Which solvable potential comes closest to a sum of two powers?

In the continuum in three dimensions, H = −∇² + V(r) (ħ = 1, mass ½), with V(r) = r + 0.2√r. With n radial nodes, bound the levels (n = 1, ℓ = 2), (n = 0, ℓ = 4), (n = 0, ℓ = 6) and (n = 2, ℓ = 3) by pointwise comparison with solvable potentials. Errors, in brackets, are relative to the kinetic energy.

Bounds are rounded outwards (lower ones down, upper ones up). Errors and the gap come from the printed numbers.

Let U be V plus the centrifugal term. If U − W ≥ c everywhere, min–max puts each level above c plus W's level, and U − W ≤ c puts it below. Each c is proved in interval arithmetic, for rounded parameters. Only some of the forms tried are listed. On each side the last is the best, leaving aside any that barely improves on a simpler one. Errors are measured from the middle of the node count's interval.

For n = 1, ℓ = 2, U = r + 0.2√r + 6/r², and a validated node count gives 6.0073 < E < 6.0074, with a kinetic energy near 1.94.
- The Coulomb form, W = s(s − 1)/r² − b/r, has the level −b²/(2n + 2s)². With s = 3 and b = 10.2: W = 6/r² − 10.2/r and U − W ≥ 6.742, tightest at r ≈ 3.1. Adding −(10.2/8)² ≈ −1.626 gives E ≥ 5.11 (46%).
- The Pöschl–Teller form, W = α²s(s − 1)/sinh²(αr) − α²b(b + 1) sech²(αr), has the level −α²(b − s − 2n)² if b > s + 2n. With α = 0.17, s = 2.82 and b = 16.2: W = 0.14832636/sinh²(0.17r) − 8.052696 sech²(0.17r) and U − W ≥ 9.7238, tightest at r ≈ 1.7 and 4.6. Adding −(0.17·11.38)² ≈ −3.7427 gives E ≥ 5.981 (1.4%).
- From below, the search found no gain from moving s away from 3 in the Coulomb form.
- The oscillator form, W = s(s − 1)/r² + b²r², has the level b(4n + 2s + 1). With s = 3 and b = 0.367: W = 6/r² + 0.134689r² and U − W ≤ 2.247, tightest at r ≈ 3.9. Adding 0.367·11 ≈ 4.037 gives E ≤ 6.29 (15%).
- The trigonometric Rosen–Morse form, W = s(s − 1)α²/sin²(αr) − bα cot(αr), has the level −b²/(2n + 2s)² + α²(n + s)² inside a wall at π/α. With α = 0.32, s = 4.05 and b = 9.49: W = 1.264896/sin²(0.32r) − 3.0368 cot(0.32r) and U − W ≤ 4.3381, tightest at r ≈ 1.7 and 4.8. Adding 1.616² − (9.49/10.1)² ≈ 1.7286 gives E ≤ 6.067 (3.1%).
- From above, the search found no gain from moving s away from 3 in the oscillator form.
The gap is 4.4%. This is how far the two best curves lie from U:
r | 1.2 | 1.8 | 4.1 | 5.1 | 6
probability inside r | 2% | 14% | 52% | 86% | 98%
Pöschl–Teller, below | 0.073 | 0.004 | 0.008 | 0.013 | 0.111
trigonometric Rosen–Morse, above | 0.249 | 0.006 | 0.026 | 0.011 | 0.220

For n = 0, ℓ = 4, U = r + 0.2√r + 20/r², and a validated node count gives 6.18323 < E < 6.18324, with a kinetic energy near 2.00.
- Coulomb, with s = 5 and b = 13.7: W = 20/r² − 13.7/r and U − W ≥ 7.785, tightest at r ≈ 3.6. Adding −(13.7/10)² ≈ −1.877 gives E ≥ 5.90 (14%).
- Pöschl–Teller, with α = 0.14, s = 4.71 and b = 21.2: W = 0.34249236/sinh²(0.14r) − 9.224544 sech²(0.14r) and U − W ≥ 11.50594, tightest at r ≈ 4.7. Adding −(0.14·16.49)² ≈ −5.32963 gives E ≥ 6.1763 (0.35%).
- Oscillator, with s = 5 and b = 0.367: W = 20/r² + 0.134689r² and U − W ≤ 2.2464, tightest at r ≈ 3.9. Adding 0.367·11 ≈ 4.037 gives E ≤ 6.29 (5.3%).
- Trigonometric Rosen–Morse, with α = 0.27, s = 6.25 and b = 13.9: W = 2.39203125/sin²(0.27r) − 3.753 cot(0.27r) and U − W ≤ 4.5843, tightest at r ≈ 2.7 and 4.5. Adding 1.6875² − (13.9/12.5)² ≈ 1.6111 gives E ≤ 6.196 (0.64%).

For n = 0, ℓ = 6, U = r + 0.2√r + 42/r², and a validated node count gives 7.58896 < E < 7.58897, with a kinetic energy near 2.46.
- Coulomb, with s = 7 and b = 21.8: W = 42/r² − 21.8/r and U − W ≥ 9.767, tightest at r ≈ 4.6. Adding −(21.8/14)² ≈ −2.425 gives E ≥ 7.34 (10%).
- Pöschl–Teller, with α = 0.12, s = 6.67 and b = 26.7: W = 0.54459216/sinh²(0.12r) − 10.650096 sech²(0.12r) and U − W ≥ 13.3613, tightest at r ≈ 5.3. Adding −(0.12·20.03)² ≈ −5.77729 gives E ≥ 7.5840 (0.20%).
- Oscillator, with s = 7 and b = 0.333: W = 42/r² + 0.110889r² and U − W ≤ 2.6841, tightest at r ≈ 4.7. Adding 0.333·15 ≈ 4.9950 gives E ≤ 7.680 (3.7%).
- Trigonometric Rosen–Morse, with α = 0.21, s = 8.89 and b = 23.2: W = 3.09326661/sin²(0.21r) − 4.872 cot(0.21r) and U − W ≤ 5.81496, tightest at r ≈ 3.7. Adding 1.8669² − (23.2/17.78)² ≈ 1.78272 gives E ≤ 7.5977 (0.36%).

For n = 2, ℓ = 3, U = r + 0.2√r + 12/r², and a validated node count gives 7.9400 < E < 7.9401, with a kinetic energy near 2.57.
- Coulomb, with s = 4 and b = 17.6: W = 12/r² − 17.6/r and U − W ≥ 8.797, tightest at r ≈ 4.1. Adding −(17.6/12)² ≈ −2.151 gives E ≥ 6.64 (51%).
- Pöschl–Teller, with α = 0.13, s = 3.76 and b = 24.6: W = 0.17538144/sinh²(0.13r) − 10.642944 sech²(0.13r) and U − W ≥ 12.6944, tightest at r ≈ 6.2. Adding −(0.13·16.84)² ≈ −4.7926 gives E ≥ 7.901 (1.5%).
- Oscillator, with s = 4 and b = 0.317: W = 12/r² + 0.100489r² and U − W ≤ 2.939, tightest at r ≈ 5.2. Adding 0.317·17 ≈ 5.389 gives E ≤ 8.33 (15%).
- Trigonometric Rosen–Morse, with α = 0.25, s = 5.47 and b = 15.1: W = 1.52818125/sin²(0.25r) − 3.775 cot(0.25r) and U − W ≤ 5.5603, tightest at r ≈ 6.3. Adding 1.8675² − (15.1/14.94)² ≈ 2.4660 gives E ≤ 8.027 (3.4%).

By these comparisons, the step from (n = 1, ℓ = 2) up to (n = 0, ℓ = 4) is between 0.10 and 0.22, which proves their order.